Bottom of the lowest band, from local energies, in a one-dimensional lattice with a centre of inversion

A particle in the infinite continuum has H = −∇² + V, where

V = 6 C₁ − 5 C₂
C₁ = cos 5x
C₂ = cos 6x

Here x is the position times the lattice's wave number b, and energies are in units of ħ²b²/2m. Bound the least energy E₀, which is measured from V's mean.

Bounds are rounded outwards (lower ones down, upper ones up). Percentages come from the printed numbers.

Term by term, V ≥ v = −(6×1 + 5×1) = −11. To improve on E₀ ≥ −11, write H = (∇ + ∇S)†·(∇ + ∇S) + ε, with S real and periodic. Here ε = V + ∇²S − |∇S|² is the local energy of exp(−S). The first term is nonnegative and annihilates exp(−S), so min ε ≤ E₀ ≤ max ε (Barta).

Build S from C₁ and C₂. Each symmetrized wave C below has −∇²C = tC, so its coefficient in ∇Cᵢ·∇Cⱼ is that in CᵢCⱼ times (tᵢ + tⱼ − t)/2.

wave | t | size at most
C₁ | 25 | 1
C₂ | 36 | 1
C₃ = cos x | 1 | 1
C₄ = cos 10x | 100 | 1
C₅ = cos 11x | 121 | 1
C₆ = cos 12x | 144 | 1

C₁² = 1/2 + (1/2) C₄, so |∇C₁|² = 25/2 − (25/2) C₄
C₁C₂ = (1/2) C₃ + (1/2) C₅, so ∇C₁·∇C₂ = 15 C₃ − 15 C₅
C₂² = 1/2 + (1/2) C₆, so |∇C₂|² = 18 − 18 C₆

For S = s₁C₁ + s₂C₂, ε has mean −12.5 s₁² − 18 s₂², and its terms include C₁ times 6 − 25 s₁ and C₂ times −5 − 36 s₂.

The coefficients 0.24 and −5/36 would make ∇²S cancel V. Tuned for a term-by-term estimate, S = 0.24 C₁ − 0.14 C₂ gives
ε = −1.0728 + 0.04 C₂ + 1.008 C₃ + 0.72 C₄ − 1.008 C₅ + 0.3528 C₆.
The waves add up to at most 3.129 in size, so E₀ ≥ −4.21.

Tuned for the true minimum, S = 0.2 C₁ − 0.1 C₂ gives
ε = −0.68 + C₁ − 1.4 C₂ + 0.6 C₃ + 0.5 C₄ − 0.6 C₅ + 0.18 C₆.
Subdivision proves −3.02 ≤ ε ≤ 2.3 everywhere.

Since min ε is concave in S, it can be maximized numerically, and then proved by subdivision. The listed waves join S in order of their terms' sizes in the last ε above. The shortfall is measured from the upper end of −1.423 ≤ E₀ ≤ −1.422, which Ritz's method and a Schur complement give in 54 fully symmetric functions (the ground state is positive, so it has that symmetry).

waves in S | rounded coefficients of C₁, C₂ | E₀ ≥ | relative shortfall | time
C₁ and C₂ | 0.20, −0.10 | −3.02 | 112% | 12 ms
+ C₃, C₅ | 0.23, −0.11 | −2.03 | 43% | 14 ms
+ C₄, C₆ | 0.25, −0.10 | −1.87 | 32% | 12 ms
+ 6 more from the previous row's ε | 0.24, −0.11 | −1.55 | 9.0% | 22 ms

Add one wave to C₁ and C₂ and optimize again. C₃ with a rounded coefficient of 0.78 gives E₀ ≥ −2.60 (removing 26% of the shortfall), C₄ with 0.011 gives −2.36 (41%), C₅ with −0.011 gives −2.15 (54%) and C₆ with 0.0052 gives −2.46 (35%).

Second-order perturbation theory gives −6²×(1/2)/25 − 5²×(1/2)/36 ≈ −1.067, which is provably too high, by about 25% of |E₀|.